The monomer–dimer gas on the edge-decorated diamond lattice

The infinite edge-decorated diamond lattice has sites A to F in each cell (r₁,r₂,r₃). The bonds are A–B, A–F(0,0,−1), B–C, B–D, B–E(−1,0,0), C–F(0,−1,0), D–F, E–F and their translates, where a bare letter means cell 0. Dimers cover bonds, no two sharing a site, with activity z = 1. Bound the pressure p = lim (ln Z)/N per site.

Bounds are rounded outwards (lower ones down, upper ones up), and the gaps between them come from the printed numbers.

By Heilmann–Lieb the matching polynomial's roots are real, with squares x ≤ 4(4 − 1) = 12. So p is the mean of g(x) = ½ ln(1 + x), whose derivatives alternate in sign. By Godsil, ⟨xᵏ⟩ counts closed walks of length 2k on the tree of self-avoiding paths.

From A, C, D or E, the paths of 1, 2, … steps number 2, 6, 6, 18, 18, and the closed walks of 2, 4, … steps 2, 2² + 2×3 = 10, 2³ + 2×2×6 + 2×3² + 6 = 56, then 334 and 2072.
From B or F, the paths of 1, 2, … steps number 4, 4, 12, 12, 36, and the closed walks of 2, 4, … steps 4, 4² + 4×1 = 20, 4³ + 2×4×4 + 4×1² + 12 = 112, then 668 and 4144.
With four rings of 12 bonds per cell, the mean first departs from that on the tree of all non-reversing paths at k = 12: 4732503088/3 − 24×4/6 = 4732503040/3.

For k = 0, 1, …, the moments mₖ = ⟨xᵏ⟩ begin 1, 8/3, 40/3, 224/3, 1336/3, 8288/3, 52816/3, 343232/3. The means of (12 − x)xᵏ begin 28/3, 56/3, 256/3, 1352/3, 7744/3, 46640/3.

A Gauss, Radau or Lobatto rule replaces the spectrum by a few weighted nodes with the same moments up to order K, fixing none, one or both ends of x's range as nodes. The others are the roots of a polynomial that is orthogonal under the weight which vanishes at those ends. The rule integrates a Hermite interpolant of g, whose remainder has one sign, so rules with a node at 0 give lower bounds and the others upper bounds.
K = 1: Lobatto gives (7/9) g(0) + (2/9) g(12), so p ≥ 0.284.
   Gauss gives g(8/3), so p ≤ 0.650.
K = 2: Radau gives (7/15) g(0) + (8/15) g(5), so p ≥ 0.477.
   Radau gives (14/15) g(2) + (1/15) g(12) ≈ 0.5127 + 0.0855, so p ≤ 0.599.
K = 3: Lobatto gives (7/16) g(0) + (343/624) g(32/7) + (1/78) g(12) ≈ 0 + 0.472 + 0.016, so p ≥ 0.488.
   Gauss, from the roots of 7x² − 44x + 24, gives 0.5938 g((22 − 2√79)/7) + 0.4062 g((22 + 2√79)/7) ≈ 0.140 + 0.386, so p ≤ 0.526.
K = 4: Radau, from the roots of x² − 9x + 17, gives (19/51) g(0) + 0.35723 g((9 − √13)/2) + 0.2702 g((9 + √13)/2) ≈ 0 + 0.2336 + 0.2686, so p ≥ 0.502.
   Radau, from the roots of 42x² − 245x + 106, gives 0.55645 g(0.4706) + 0.43961 g(5.363) + (19/4821) g(12) ≈ 0.1073 + 0.4067 + 0.0051, so p ≤ 0.520.
K = 5: Lobatto, from the roots of 53x² − 456x + 805, gives (881/2415) g(0) + 0.3368 g(2.480) + 0.29775 g(6.1233) + (2/2965) g(12) ≈ 0 + 0.21000 + 0.29230 + 0.00087, so p ≥ 0.5031.
   Gauss, from the roots of 19x³ − 192x² + 455x − 72, gives 0.4417 g(0.1703) + 0.3376 g(3.412) + 0.2207 g(6.523) ≈ 0.0347 + 0.2506 + 0.2227, so p ≤ 0.5080.
K = 6: Radau, from the roots of x³ − 13x² + 50x − 53, gives (55/159) g(0) + 0.23089 g(1.7466) + 0.26298 g(4.4800) + 0.16022 g(6.7734) ≈ 0 + 0.1166 + 0.2237 + 0.1643, so p ≥ 0.5046.
   Radau, from the roots of 881x³ − 8538x² + 18970x − 2418, gives 0.42606 g(0.1356) + 0.32875 g(3.168) + 0.24498 g(6.388) + 0.00021231 g(12) ≈ 0.0271 + 0.2346 + 0.2450 + 0.0003, so p ≤ 0.5070.

Gaps are relative to the last row's midpoint, p ≈ 0.505, and some odd K are skipped.
K | p ≥ | p ≤ | gap/p
6 | 0.5046 | 0.5070 | 0.48%
7 | 0.50471 | 0.50535 | 0.13%
8 | 0.50488 | 0.50522 | 0.067%
10 | 0.504923 | 0.504969 | 0.0091%
12 | 0.5049283 | 0.5049347 | 0.0013%
14 | 0.50492901 | 0.50492992 | 0.00018%
15 | 0.50492905 | 0.50492930 | 5.0×10⁻⁵%
These rules and 16 exact moments took 0.4 s. The Mayer series begins 4/3 − 10/3 + 112/9 − 167/3 ≈ −45.22, with growing terms. At K = 8, knowing only x ≤ 24 gives p ≤ 0.50529, and having no ceiling p ≤ 0.50535, which multiply the gap by 1.2 and 1.4.

The covered share of the sites is ρ = ⟨zx/(1 + zx)⟩. Its derivatives in x alternate too, and the rules without the top node are Padé approximants. These are the first few.
ρ ≤ 8z/(3 + 8z) ≤ 0.7273
ρ ≥ 8z/(3 + 15z) ≥ 0.4444
ρ ≤ (56z + 72z²)/(21 + 132z + 72z²) ≤ 0.5689
ρ ≥ (8z + 32z²)/(3 + 27z + 51z²) ≥ 0.4938
ρ ≤ (152z + 776z² + 216z³)/(57 + 576z + 1365z² + 216z³) ≤ 0.5168
K = 15 gives 0.5028807 ≤ ρ ≤ 0.5028832. The Bethe approximation, which ignores rings, gives p ≈ 0.50492911, and that is not excluded by the bounds.